Confining the equilibrium size of ¹A₁ in two electrons on three charges 3/2 (isosceles triangle with apex angle 45°)

Two electrons move in the continuum around fixed point charges: X(1) and X(3) are each a distance R from X(2), at an angle of 45°. In atomic units Ĥ = h₁ + h₂ + 1/r₁₂ + C/R, with h = −∇²/2 − (3/2)/r_X(1) − (3/2)/r_X(2) − (3/2)/r_X(3). Here C/R is the centres' exact repulsion, so C is (9/4)/0.7654 + 2·(9/4)/1 ≈ 7.440. The point group is C2v, with X(1) at (0, 0.38, −0.31)R, X(2) at (0, 0, 0.62)R and X(3) at (0, −0.38, −0.31)R. E(R) is the lowest level in ¹A₁ (totally symmetric). Where is its minimum, with the shape held fixed?

Bounds are rounded outwards (lower ones down, upper ones up), C is rounded down in the bound for small R, and each chord's constant term comes from its rounded slope. Gaps and the percentage come from the printed numbers, and the gaps are rounded up.

At each size, h is replaced by certified lower bounds on its levels, and 1/r₁₂ by the smaller (Q r₁₂ Q)⁻¹ on a set Q of orbital pairs. That is Bazley's lower bound on E, and it also gives a ρ below the next level. A normalized ψ of K correlated Gaussians gives the upper bound λ, with residual r = (Ĥ − λ)ψ. For a shift c that makes Ĥ + c positive, (Ĥ − E)(Ĥ − ρ)/(Ĥ + c) ≥ 0. This weighted form of Temple's inequality puts E within the gap μ(ρ + c)/(ρ − λ) of λ, for a certified μ ≥ ⟨r|(Ĥ + c)⁻¹|r⟩, rounded up far enough to cover the rounding of λ. An uncertified scan with a small basis locates the well and guides the choice of sizes. At R = 2.43, where ρ = −1.445 and c = 6.139:

K | λ | weighted gap
8 | −1.871 | 0.0440·4.694/0.426 ≤ 0.485
16 | −1.887 | 0.0105·4.694/0.442 ≤ 0.112
32 | −1.8918 | 0.00183·4.694/0.4468 ≤ 0.0193
64 | −1.89250 | 0.000234·4.694/0.44750 ≤ 0.00246
128 | −1.892584 | 2.46×10⁻⁵·4.694/0.447584 ≤ 0.000258
256 | −1.8925922 | 3.21×10⁻⁶·4.694/0.4475922 ≤ 0.0000337

The well's lowest upper bound is U = −1.8925922, at R = 2.43. Other sizes, each with its own c, can do with fewer Gaussians where they lie well above that:

R | Bazley | ρ | K | λ | weighted gap | best lower bound L | seconds
0.8 | −0.2522 | 2.169 | 8 | −0.169 | 0.0354·8.87/2.338 ≤ 0.135 | −0.2522 | 5.6
1.6 | −1.8054 | −0.762 | 32 | −1.76855 | 0.00144·5.389/1.00655 ≤ 0.00771 | −1.77626 | 4.9
2.1 | −1.9059 | −1.262 | 128 | −1.881812 | 2.22×10⁻⁵·4.796/0.619812 ≤ 0.000172 | −1.881984 | 17
2.3 | −1.9122 | −1.382 | 256 | −1.8912108 | 3.19×10⁻⁶·4.784/0.5092108 ≤ 0.0000300 | −1.8912408 | 51
2.375 | −1.9119 | −1.419 | 256 | −1.8923455 | 3.06×10⁻⁶·4.649/0.4733455 ≤ 0.0000301 | −1.8923756 | 49
2.405 | −1.9118 | −1.434 | 256 | −1.8925347 | 3.12×10⁻⁶·4.673/0.4585347 ≤ 0.0000318 | −1.8925665 | 51
2.43 | −1.9114 | −1.445 | 256 | −1.8925922 | 3.21×10⁻⁶·4.694/0.4475922 ≤ 0.0000337 | −1.8926259 | 61
2.465 | −1.9109 | −1.460 | 256 | −1.8925343 | 3.31×10⁻⁶·4.722/0.4325343 ≤ 0.0000362 | −1.8925705 | 54
2.493 | −1.9104 | −1.472 | 256 | −1.8923832 | 3.07×10⁻⁶·4.744/0.4203832 ≤ 0.0000347 | −1.8924179 | 55
2.56 | −1.9087 | −1.498 | 256 | −1.8916978 | 3.23×10⁻⁶·4.596/0.3936978 ≤ 0.0000378 | −1.8917356 | 45
2.71 | −1.9038 | −1.551 | 128 | −1.888957 | 2.50×10⁻⁵·4.704/0.337957 ≤ 0.000348 | −1.889305 | 15
3 | −1.8930 | −1.634 | 128 | −1.881769 | 2.71×10⁻⁵·4.687/0.247769 ≤ 0.000513 | −1.882282 | 15
3.5 | −1.8801 | −1.731 | 128 | −1.872839 | 2.74×10⁻⁵·4.744/0.141839 ≤ 0.000917 | −1.873756 | 19
3.7 | −1.8783 | −1.761 | 256 | −1.872145 | 3.18×10⁻⁶·4.829/0.111145 ≤ 0.000139 | −1.872284 | 47
3.9 | −1.8783 | −1.786 | 128 | −1.87327 | 2.51×10⁻⁵·4.907/0.08727 ≤ 0.00142 | −1.87469 | 15
4.1 | −1.8813 | −1.810 | 128 | −1.87613 | 2.31×10⁻⁵·4.976/0.06613 ≤ 0.00174 | −1.87787 | 14
4.6 | −1.8983 | −1.861 | 256 | −1.889375 | 2.25×10⁻⁶·5.122/0.028375 ≤ 0.000407 | −1.889782 | 45
5.5 | −1.9315 | −1.918 | 256 | −1.926426 | 1.22×10⁻⁶·5.33/0.008426 ≤ 0.000772 | −1.927198 | 52

Scaling lengths by R turns R²Ĥ into a kinetic energy plus R times a fixed potential, so R²E is concave and lies above its chords. Between sizes a and b, R²(E − U) is therefore at least its own chord less |U|(R − a)(b − R). Give each size with L > U the reach w = R√((L − U)/|U|), rounded down. By Cauchy–Schwarz, E stays above U between two sizes whose reaches add up to more than the step between them:

R | L − U | w | w + next w, against the step
0.8 | 1.6403922 | 0.744 | 1.14 > 0.8
1.6 | 0.1163322 | 0.396 | 0.553 > 0.5
2.1 | 0.0106082 | 0.157 | 0.2184 > 0.2
2.3 | 0.0013514 | 0.0614 | 0.0868 > 0.075
2.375 | 0.0002166 | 0.0254 | 0.03426 > 0.03
2.405 | 0.0000257 | 0.00886 | —
2.43 | −0.0000337 | no reach | —
2.465 | 0.0000217 | 0.00834 | 0.03224 > 0.028
2.493 | 0.0001743 | 0.0239 | 0.0783 > 0.067
2.56 | 0.0008566 | 0.0544 | 0.1664 > 0.15
2.71 | 0.0032872 | 0.112 | 0.333 > 0.29
3 | 0.0103102 | 0.221 | 0.57 > 0.5
3.5 | 0.0188362 | 0.349 | 0.732 > 0.2
3.7 | 0.0203082 | 0.383 | 0.762 > 0.2
3.9 | 0.0179022 | 0.379 | 0.74 > 0.2
4.1 | 0.0147222 | 0.361 | 0.538 > 0.5
4.6 | 0.0028102 | 0.177 | —
5.5 | −0.0346058 | no reach | —

For small R, uniting the centres and dropping the electrons' repulsion (1s², charge 9/2) gives E ≥ −20.25 + 7.4397/R, which is at least −1.66 up to R = 0.4. Its reach there is 0.14, and 0.884 > 0.4 joins it to R = 0.8. Over R ≤ 4.6, then, E is lowest between R = 2.405 and 2.465 (±1.2%), which proves a local minimum. The chords there, rounded down to R²E ≥ 11.0941848 − 9.1645891R and 11.3133633 − 9.2547860R, keep E above −1.892652 and −1.892697, so that minimum is in [−1.892697, −1.8925922]. E is at least −1.872284 at R = 3.7 and down to −1.926426 or less at 5.5, so a barrier separates the well from the latter size. Scaling a trial function of kinetic energy T from its own size a gives E(R) ≤ T(a/R)² + (λ − T)(a/R). That is weakest between R = 3 and 3.5, where T = 1.8069 and 1.8444, and keeps E below −1.864 all the way. So the barrier is between 0.0203082 and 0.028697 high. The minimum is at least 0.357303 above separated centres with one 1s electron on a charge 3/2 and one 1s electron on another charge 3/2 (−9/8 − 9/8 = −2.25). Bazley's bounds alone first exceed U at R = 1.6 and 3.5, going outwards.